Is the CCSD density matrix that of any state? Diborylacetylene (H₂BCCBH₂) with B–C at 1.8 Å, (8e, 10o)

The model geometry is D2d, with these bond lengths in Å: B1–C1, B2–C2 1.49; C1–C2 1.24; B1–H1, B1–H2, B2–H3, B2–H4 1.20. Angles: B1–C1–C2 180°, C1–C2–B2 180°, H1–B1–C1 120°. Dihedral: H1–B1–B2–H3 90°. From there B1–C1 and B2–C2 are set to 1.8 Å, the pieces moving rigidly. H is the Coulomb Hamiltonian of 8 electrons in the 10 natural orbitals of a ¹A₁ CASSCF/6-31G solution, with 9 inner orbitals (7 a₁, 1 b₁, 1 b₂) kept full. This finite model is defined by its integrals in double precision, and its lower bounds say nothing about the continuum.

Orbitals (C2v labels; main atomic weights; outer means beyond the valence shells):
1 (a₁): σ(B–C); B 2p 36%, C 2p 29%, C 2s 26%
2 (a₁): σ(B–C); C 2p 34%, C 2s 30%, B 2p 29%
3 (b₁): π(C1–C2); C2 2p 52%, C1 2p 45%
4 (b₂): π(C1–C2); C1 2p 52%, C2 2p 45%
5 (b₁): π*(C1–C2); C1 2p 54%, C2 2p 44%
6 (b₂): π*(C1–C2); C2 2p 54%, C1 2p 44%
7 (a₁): σ*(B–C); B 2p 35%, C 2s 22%, C 2p 21%
8 (a₁): σ*(B–C); B 2p 40%, C 2s 21%, B 2s 21%
9 (b₁), 10 (b₂): partly outer

The determinant Φ with occupations |2222000000⟩ lies at −127.2524 hartree. E is H's lowest singlet eigenvalue, in millihartree (mEh) from there, and −E will be called the correlation energy. Which positivity conditions do the CCSD moments break, and does that take the CCSD energy below E?

Energy bounds are rounded outwards (lower ones down, upper ones up), and the Hartree–Fock, MP2, CCSD and CCSD(T) energies towards E. The bounds' gaps, and the percentages that follow, come from the printed numbers.

⟨H⟩ is linear in the one- and two-electron density matrices (the moments), so its minimum under conditions that every state obeys is a lower bound, here certified in interval arithmetic. The minimizing moments are called the optimum. With annihilators a, occupations n = a†a and their total N, ⟨B†B⟩ ≥ 0 for any linear combination B of monomials aa (D), a†a† (Q) or a†a (G). For aaa (T1) or a†aa (T2), the three-electron terms cancel in ⟨B†B + BB†⟩ ≥ 0. The moments are spin-invariant, and obey the sum rules ⟨X(N − 8)⟩ = ⟨XS_z⟩ = 0 for X = 1 or a†a.

Full CI (3,588 ¹A₁ functions) gives a state Ψ with the leading weights |2222000000⟩ 0.895, |2211110000⟩ 0.022, |2202200000⟩ 0.017, |2220020000⟩ 0.017, |1122001100⟩ 0.0086, |2112101000⟩ 0.0031. Ψ proves E ≤ −143.790 and is numerically exact, so a lower bound's gap to that is its own slack. MP2, CCSD (iterated from the CISD amplitudes) and CCSD(T) are floating-point values for the same H, on the restricted Hartree–Fock solution that Φ relaxes to. Its HOMO–LUMO gap is 0.68 hartree. In mEh from Φ, it lies at −1.455, MP2 at −120.199, CCSD at −139.663 and CCSD(T) at −142.819.

The CCSD moments are symmetrized matrix elements between its left (Λ) and right states. They obey the sum rules and give its energy, but since the two states differ, squares need not be positive. Like the optima, they are uncertified. In this selection, n with no arrow counts both spins, and S is an orbital's spin.
rounded mean of | Ψ | CCSD | DQG+T1+T2 | DQG
n₁ | 1.969 | 1.970 | 1.968 | 1.959
n₂ | 1.967 | 1.968 | 1.966 | 1.956
n₃, n₄ | 1.921 | 1.929 | 1.919 | 1.909
n₅, n₆ | 0.072 | 0.065 | 0.073 | 0.083
n₇ | 0.031 | 0.030 | 0.031 | 0.038
n₈ | 0.029 | 0.028 | 0.030 | 0.037
n₉, n₁₀ | 0.009 | 0.008 | 0.010 | 0.013
a†₅↑a†₅↓a₃↓a₃↑ | −0.134 | −0.130 | −0.135 | −0.141
a†₇↑a†₇↓a₁↓a₁↑ | −0.051 | −0.051 | −0.051 | −0.073
a†₈↑a†₈↓a₁↓a₁↑ | −0.050 | −0.050 | −0.050 | −0.064
S₃·S₅ | −0.015 | −0.014 | −0.015 | −0.018
S₃·S₄ | −0.008 | −0.009 | −0.009 | −0.013

An eigenvalue is the least value of a condition's mean square over B with coefficients of norm 1. For the CCSD moments:
condition | eigenvalue | its operator B
D | −0.00030 | 0.69 a₅↓a₅↑ − 0.69 a₆↓a₆↑ + 0.14 a₉↓a₉↑ − 0.14 a₁₀↓a₁₀↑ + …
Q | −0.00017 | 0.70 a†₃↑a†₄↓ − 0.70 a†₃↓a†₄↑ + …
G | −0.00021 | 0.50 a†₃↑a₅↑ − 0.50 a†₃↓a₅↓ + 0.50 a†₄↑a₆↑ − 0.50 a†₄↓a₆↓ + …
T1 | −0.00020 | 0.98 a₉↑a₃↓a₃↑ + 0.13 a₉↑a₅↓a₅↑ + …
T2 | −0.00013 | 0.42 n₆↑a₄↑ + 0.28 n₁₀↑a₄↑ − 0.25 a†₅↑a₆↑a₃↑ + 0.22 n₆↓a₄↑ + 0.21 a†₁₀↓a₁₀↑a₄↓ + …

CCSD violates D, for example on orbitals 3, 4 [π(C1–C2)] and 5, 6 [π*(C1–C2)]. Take B₁ = a₄↓a₃↑, B₂ = a₄↑a₃↓ and B₃ = a₆↓a₅↑.
rounded mean of | Ψ | CCSD
B₁†B₁ = n₃↑n₄↓ | 0.93273 | 0.93787
B₂†B₂ = n₃↓n₄↑ | 0.93273 | 0.93787
B₃†B₃ = n₅↑n₆↓ | 0.01046 | 0.00812
B₁†B₂ = a†₃↑a†₄↓a₄↑a₃↓ | −0.00565 | −0.00570
B₁†B₃ = a†₃↑a†₄↓a₆↓a₅↑ | 0.08629 | 0.08214
B₂†B₃ = a†₃↓a†₄↑a₆↓a₅↑ | −0.03219 | −0.03262
For B = 2B₁ − B₂ − 24B₃, the last column gives ⟨B†B⟩ = 4×0.93787 + 0.93787 + 576×0.00812 + 4×0.00570 − 96×0.08214 − 48×0.03262 = −0.06193, against 0.88225 in Ψ.

CCSD violates Q, for example on orbitals 3, 4 [π(C1–C2)], 5, 6 [π*(C1–C2)] and 9, 10 [partly outer]. Take B₁ = a†₉↑a†₁₀↑, B₂ = a†₅↑a†₆↑ and B₃ = a†₃↑a†₄↑.
rounded mean of | Ψ | CCSD
B₁†B₁ = (1−n₉↑)(1−n₁₀↑) = 1 − n₉↑ − n₁₀↑ + n₉↑n₁₀↑ | 0.99117 | 0.99243
B₂†B₂ = (1−n₅↑)(1−n₆↑) = 1 − n₅↑ − n₆↑ + n₅↑n₆↑ | 0.93330 | 0.93782
B₃†B₃ = (1−n₃↑)(1−n₄↑) = 1 − n₃↑ − n₄↑ + n₃↑n₄↑ | 0.00585 | 0.00292
B₁†B₂ = a₁₀↑a₉↑a†₅↑a†₆↑ = a†₅↑a†₆↑a₁₀↑a₉↑ | 0.00106 | 0.00097
B₁†B₃ = a₁₀↑a₉↑a†₃↑a†₄↑ = a†₃↑a†₄↑a₁₀↑a₉↑ | 0.01986 | 0.01863
B₂†B₃ = a₆↑a₅↑a†₃↑a†₄↑ = a†₃↑a†₄↑a₆↑a₅↑ | 0.05411 | 0.04952
For B = B₁ + 3B₂ − 53B₃, the last column gives ⟨B†B⟩ = 0.99243 + 9×0.93782 + 2809×0.00292 + 6×0.00097 − 106×0.01863 − 318×0.04952 = −0.08123, against 6.51774 in Ψ.

CCSD violates G, for example on orbitals 3, 4 [π(C1–C2)] and 5, 6 [π*(C1–C2)]. Take B₁ = a†₆↑a₃↓, B₂ = a†₅↑a₄↓ and B₃ = a†₃↑a₆↓.
rounded mean of | Ψ | CCSD
B₁†B₁ = n₃↓(1−n₆↑) = n₃↓ − n₃↓n₆↑ | 0.93467 | 0.93956
B₂†B₂ = n₄↓(1−n₅↑) = n₄↓ − n₄↓n₅↑ | 0.93467 | 0.93956
B₃†B₃ = (1−n₃↑)n₆↓ = n₆↓ − n₃↑n₆↓ | 0.00990 | 0.00730
B₁†B₂ = a†₃↓a₆↑a†₅↑a₄↓ = −a†₃↓a†₅↑a₆↑a₄↓ | −0.00272 | −0.00284
B₁†B₃ = a†₃↓a₆↑a†₃↑a₆↓ = −a†₃↑a†₃↓a₆↓a₆↑ | 0.01604 | 0.01664
B₂†B₃ = a†₄↓a₅↑a†₃↑a₆↓ = −a†₃↑a†₄↓a₆↓a₅↑ | −0.08629 | −0.08214
For B = B₁ − 4B₂ − 43B₃, the last column gives ⟨B†B⟩ = 0.93956 + 16×0.93956 + 1849×0.00730 + 8×0.00284 − 86×0.01664 − 344×0.08214 = −0.19426, against 3.15305 in Ψ.

CCSD violates T1, for example on orbitals 3, 4 [π(C1–C2)], 5 [π*(C1–C2)] and 9 [partly outer]. Take B₁ = a₉↑a₅↓a₅↑, B₂ = a₉↑a₄↓a₄↑ and B₃ = a₉↑a₃↓a₃↑ (braces are anticommutators).
rounded mean of | Ψ | CCSD
{B₁†, B₁} = n₅↑n₅↓n₉↑ + (1−n₅↑)(1−n₅↓)(1−n₉↑) = 1 − n₅↑ − n₅↓ − n₉↑ + n₅↑n₅↓ + n₅↑n₉↑ + n₅↓n₉↑ | 0.94496 | 0.94999
{B₂†, B₂} = n₄↑n₄↓n₉↑ + (1−n₄↑)(1−n₄↓)(1−n₉↑) | 0.02467 | 0.02183
{B₃†, B₃} = n₃↑n₃↓n₉↑ + (1−n₃↑)(1−n₃↓)(1−n₉↑) | 0.02032 | 0.01790
{B₁†, B₂} = [n₉↑ + (1−n₉↑)]a†₅↑a†₅↓a₄↓a₄↑ = a†₅↑a†₅↓a₄↓a₄↑ | −0.01604 | −0.01664
{B₁†, B₃} = [n₉↑ + (1−n₉↑)]a†₅↑a†₅↓a₃↓a₃↑ = a†₅↑a†₅↓a₃↓a₃↑ | −0.13362 | −0.12961
{B₂†, B₃} = [n₉↑ + (1−n₉↑)]a†₄↑a†₄↓a₃↓a₃↑ = a†₄↑a†₄↓a₃↓a₃↑ | 0.00450 | 0.00471
For B = 2B₁ − 2B₂ + 15B₃, the last column gives ⟨B†B + BB†⟩ = 4×0.94999 + 4×0.02183 + 225×0.01790 + 8×0.01664 − 60×0.12961 − 60×0.00471 = −0.01130, against 0.29164 in Ψ.

The lower bounds L are:
conditions | L | gap over −E | seconds
DQ | −1595.935 | 1010% | 0.3
DQG | −162.887 | 13% | 0.5
DQG+T1 | −153.577 | 6.8% | 1.3
DQG+T1+T2 | −144.916 | 0.78% | 10
Each comes with an identity ⟨H⟩ − L = a sum of squares, which holds for any moments that obey the sum rules. Split by condition, the certificates found give, in mEh:
certificate | moments | D | Q | G | T1 | T2 | rounding | ⟨H⟩ − L
DQ | Ψ | 1230.758 | 221.386 | – | – | – | 0.001 | 1452.145
DQ | CCSD | 1235.125 | 221.147 | – | – | – | 0.000 | 1456.272
DQG | Ψ | 3.428 | 1.196 | 14.472 | – | – | 0.001 | 19.097
DQG | CCSD | 3.282 | 1.199 | 18.743 | – | – | 0.000 | 23.224
DQG+T1 | Ψ | 0.929 | 0.000 | 3.679 | 5.178 | – | 0.001 | 9.787
DQG+T1 | CCSD | 0.782 | 0.000 | 8.580 | 4.551 | – | 0.001 | 13.914
DQG+T1+T2 | Ψ | 0.026 | 0.007 | 0.409 | 0.006 | 0.677 | 0.001 | 1.126
DQG+T1+T2 | CCSD | 0.002 | 0.003 | 1.983 | 0.006 | 3.258 | 0.001 | 5.253

CCSD is at least 4.127 mEh above E (about 2.9% of −E), although no state has its moments. CCSD(T) is at least 0.971 mEh above E (about 0.68% of −E). MP2 is at least 23.591 mEh above E (about 16% of −E).